Ground state of 5 logarithmic charges on the interval (−1, 3) beside 3 fixed charges

5 classical unit charges move on the interval (−1, 3), with the pair energy −ln|x − x′|. Each also has the energy U(x) = −2 ln|x + 1| − 3 ln|x| − (1/2) ln|x − 3|, from a charge 2 fixed at −1, a charge 3 fixed at 0 and a charge 1/2 fixed at 3. Find the lowest energy E₀, and how many charges lie on each side of 0.

Bounds, including the cost of any other n, are rounded outwards (lower ones down, upper ones up). Gaps come from the printed bounds.

With the order fixed, and the number n of charges left of 0, every term is convex, so the energy lies above its tangent plane and a stationary point is that sector's minimum. Following Stieltjes, let y = Π(x − x_i). The force on x_i from the other mobile charges is y″/(2y′), and must equal U′ = −2/(x + 1) − 3/x − (1/2)/(x − 3). So (x³ − 2x² − 3x)y″ + (11x² − 23x − 18)y′ vanishes at all 5 zeros of y, and is a multiple of y. The leading power fixes the factor as 75x + λ, with λ still free.

Moving 75xy to the left leaves a tridiagonal eigenvalue problem for λ:
1 ↦ −75x
x ↦ −64x² − 23x − 18
x² ↦ −51x³ − 50x² − 42x
x³ ↦ −36x⁴ − 81x³ − 72x²
x⁴ ↦ −19x⁵ − 116x⁴ − 108x³
x⁵ ↦ −155x⁵ − 150x⁴
The leading minors of λ minus this matrix, by the three-term recursion, are
λ
λ² + 23λ − 1350
λ³ + 73λ² − 2888λ − 67500
λ⁴ + 154λ³ − 647λ² − 385884λ − 510300
λ⁵ + 270λ⁴ + 13329λ³ − 744760λ² − 34044300λ + 203245200
λ⁶ + 425λ⁵ + 52329λ⁴ + 882335λ³ − 147638150λ² − 3973851900λ + 32957361000

The last has 6 real roots. Each gives a y with a different n, as isolating its zeros in interval arithmetic shows, so every sector is covered. Σx and E use the unrounded zeros.
λ | Σx | zeros | n | E, at least
−208.061 | −2.793 | −0.884, −0.741, −0.57, −0.387, −0.211 | 5 | 29.5522
−144.998 | 0.526 | −0.858, −0.685, −0.481, −0.27, 2.82 | 4 | 10.8039
−88.513 | 3.499 | −0.821, −0.606, −0.356, 2.394, 2.887 | 3 | −2.7782
−38.228 | 6.146 | −0.766, −0.483, 1.92, 2.558, 2.915 | 2 | −11.8307
6.714 | 8.511 | −0.668, 1.464, 2.144, 2.641, 2.931 | 1 | −16.7622
48.086 | 10.689 | 1.067, 1.716, 2.272, 2.693, 2.941 | 0 | −17.751679
Each sector attains its E, so −17.751679 ≤ E₀ ≤ −17.751678, with n = 0. Any other n costs at least 0.98 more. For n = 0, y ≈ x⁵ − 10.69x⁴ + 44.55x³ − 90.13x² + 88.01x − 32.95.

Cluster bounds, for comparison. Averaging over all subsets of m charges, E is 20/(m(m − 1)) times the mean energy of a subset in the weaker field tU, with t = (m − 1)/4. The same equation gives a subset's minimum. The last column is the gap per pair, relative to the unit coupling.
m | t | best positions | minimum | factor | lower bound | gap
2 | 1/4 | 1.391, 2.882 | −2.34718 | 10 | −23.472 | 57%
3 | 1/2 | 1.221, 2.276, 2.915 | −6.06712 | 10/3 | −20.224 | 25%
4 | 3/4 | 1.128, 1.929, 2.563, 2.931 | −11.21359 | 5/3 | −18.690 | 9.4%